Charge transfer with four strictly correlated electrons on 8 sites of a triangular lattice

A finite lattice model has four electrons, at most one per site. Along two unit vectors at 60°, the sites are A (1,0), B (3,0), C (4,0), D (1,1), E (2,1), F (0,2), G (1,2), H (1,3):

  A   B C
   D E
  F G
     H

The Coulomb pair energy 100/r is rounded to w = 100, 58, 50, 38, 33, 29 at squared distances r² = 1, 3, 4, 7, 9, 12. For 0 ≤ x ≤ 0.7 the mean occupations are ρ = A 0.6, B 0.3, C 0.1 + x, D 1 − x, E 0.7 − x, F 0.6, G 0.5, H 0.2 + x. A plan is a mixture of configurations (lists of occupied sites) with these means, and V(x) is the least mean repulsion of any plan.

The pair energies are
   B   C   D   E   F   G   H
A 50  33 100  58  58  50  33
B    100  58 100  38  50  38
C         38  58  29  38  33
D            100 100 100  50
E                 58 100  58
F                    100  58
G                        100

Lower bounds. For a potential u on the sites, let c be the least of repulsion minus summed u over the 70 configurations. Averaging over a plan gives V(x) ≥ c + Σ u_i ρ_i(x), a line of slope u_C + u_H − u_D − u_E. Each u below is optimal at the stated x, and a configuration that attains c is in brackets.
1. At x = 0, u = (91, 49, 0, 213, 149, 129, 163, 41) has c = 408 − 516 = −108 (ABDG) and Σuρ = 553.7 − 321x, so V ≥ 445.7 − 321x.
2. At x = 0.7, u = (0, 47, 13, 67, 53, 38, 84, 17) has c = 275 − 102 = 173 (ABFH) and Σuρ = 187.7 − 90x, so V ≥ 360.7 − 90x.
3. Lines 1 and 2 cross at x ≈ 0.37, where u = (40, 37, 0, 137, 115, 86, 140, 40) has c = 359 − 317 = 42 (ACDG) and Σuρ = 382.2 − 212x, so V ≥ 424.2 − 212x.
4. Lines 1 and 3 cross at x ≈ 0.20, where u = (91, 49, 0, 192, 131, 126, 142, 41) has c = 408 − 474 = −66 (ABDG) and Σuρ = 507.8 − 282x, so V ≥ 441.8 − 282x.
5. Lines 2 and 3 cross at x ≈ 0.52, where u = (37, 34, 0, 109, 87, 58, 109, 37) has c = 321 − 217 = 104 (ABGH) and Σuρ = 299 − 159x, so V ≥ 403 − 159x.
6. Lines 3 and 4 cross at x ≈ 0.25, where u = (56, 49, 0, 157, 131, 91, 142, 41) has c = 408 − 404 = 4 (ABDG) and Σuρ = 430.8 − 247x, so V ≥ 434.8 − 247x.
7. Lines 2 and 5 cross at x ≈ 0.61, where u = (1, 34, 0, 68, 54, 25, 71, 4) has c = 275 − 64 = 211 (ABFH) and Σuρ = 167.9 − 118x, so V ≥ 378.9 − 118x.
8. Lines 3 and 6 cross at x ≈ 0.30, where u = (41, 38, 0, 138, 116, 87, 141, 40) has c = 346 − 307 = 39 (ABFG) and Σuρ = 385.9 − 214x, so V ≥ 424.9 − 214x.
9. Lines 5 and 7 cross at x ≈ 0.59, where u = (32, 34, 0, 99, 82, 53, 99, 32) has c = 275 − 151 = 124 (ABFH) and Σuρ = 273.5 − 149x, so V ≥ 397.5 − 149x.

Upper bounds. At both ends, and wherever the highest line changes, a plan attains it:
x = 0: 0.2 ABDG + 0.2 ADEF + 0.2 ADEG + 0.2 DEFH + 0.1 BDFG + 0.1 CDEF costs 0.2·408 + 0.2·474 + 0.2·508 + 0.2·424 + 0.1·446 + 0.1·383 = 445.7.
Lines 1 and 4, x = 3.9/39 = 0.1: 0.3 ABDG + 0.3 DEFH + 0.1 ACDG + 0.1 ADEF + 0.1 AEFG + 0.1 CDEF costs 0.3·408 + 0.3·424 + 0.1·359 + 0.1·474 + 0.1·424 + 0.1·383 = 413.6.
Lines 4 and 6, x = 7/35 = 0.2: 0.2 ABDG + 0.2 ACDG + 0.2 DEFH + 0.1 AEFG + 0.1 AEFH + 0.1 BDFH + 0.1 CDEF costs 0.2·408 + 0.2·359 + 0.2·424 + 0.1·424 + 0.1·323 + 0.1·342 + 0.1·383 = 385.4.
Lines 6 and 8, x = 9.9/33 = 0.3: 0.3 ACDG + 0.3 BDFH + 0.2 AEFH + 0.1 AEFG + 0.1 CDEG costs 0.3·359 + 0.3·342 + 0.2·323 + 0.1·424 + 0.1·434 = 360.7.
Lines 8 and 3, x = 0.7/2 = 0.35: 0.35 ACDG + 0.25 AEFH + 0.25 BDFH + 0.1 CEFG + 0.05 BDGH costs 0.35·359 + 0.25·323 + 0.25·342 + 0.1·383 + 0.05·396 = 350.
Lines 3 and 5, x = 21.2/53 = 0.4: 0.3 BDFH + 0.2 ACDG + 0.2 AEFH + 0.1 ACEG + 0.1 ACFG + 0.1 CDGH costs 0.3·342 + 0.2·359 + 0.2·323 + 0.1·337 + 0.1·308 + 0.1·359 = 339.4.
Lines 5 and 9, x = 5.5/10 = 0.55: 0.3 BDFH + 0.25 ACGH + 0.15 ACFG + 0.1 ACEG + 0.1 CDFH + 0.05 ACDH + 0.05 AEFH costs 0.3·342 + 0.25·287 + 0.15·308 + 0.1·337 + 0.1·308 + 0.05·287 + 0.05·323 = 315.55.
Lines 9 and 7, x = 18.6/31 = 0.6: 0.3 ACGH + 0.2 BDFH + 0.2 CDFH + 0.1 ABFH + 0.1 ACEG + 0.1 ACFG costs 0.3·287 + 0.2·342 + 0.2·308 + 0.1·275 + 0.1·337 + 0.1·308 = 308.1.
Lines 7 and 2, x = 18.2/28 = 0.65: 0.35 ACGH + 0.2 CDFH + 0.15 ABFH + 0.1 ACFG + 0.1 BDFH + 0.05 BCDG + 0.05 CEFH costs 0.35·287 + 0.2·308 + 0.15·275 + 0.1·308 + 0.1·342 + 0.05·384 + 0.05·294 = 302.2.
x = 0.7: 0.4 ACGH + 0.3 CDFH + 0.2 ABFH + 0.1 BCFG costs 0.4·287 + 0.3·308 + 0.2·275 + 0.1·355 = 297.7.
Mixing neighbouring plans attains it in between, so V is exact throughout. Its greatest sag below its end-to-end chord is 21.73, and relative to that the largest gap was 86% with 2 lines, 29% with 3 or 4, 8.3% with 5, 4.8% with 6 and 1.7% with 7 or 8.

At a kink two potentials are optimal, so their difference stops a combination of counts n from fluctuating:
x | slope | in every optimal plan
0.1 | −321 → −282 | 7n(DG) + 6n(E) + n(F) = 14, and also n(DEG) = 2
0.2 | −282 → −247 | n(ADF) = 2
0.3 | −247 → −214 | 15n(C) + 14n(GH) + 11n(F) + 4n(B) − 4n(D) = 25, and also n(CF) = 1
0.35 | −214 → −212 | n(CH) = 1
0.4 | −212 → −159 | 28n(C) + 25n(ABH) − 3n(G) = 50, and also n(ABCH) = 2
0.55 | −159 → −149 | n(BC) − n(DG) = 0
0.6 | −149 → −118 | 28n(BC) − 3n(AD) = 25
0.65 | −118 → −90 | n(ADE) = 1
For any bias b between −212 and −159, V(x) − bx is least at x = 0.4.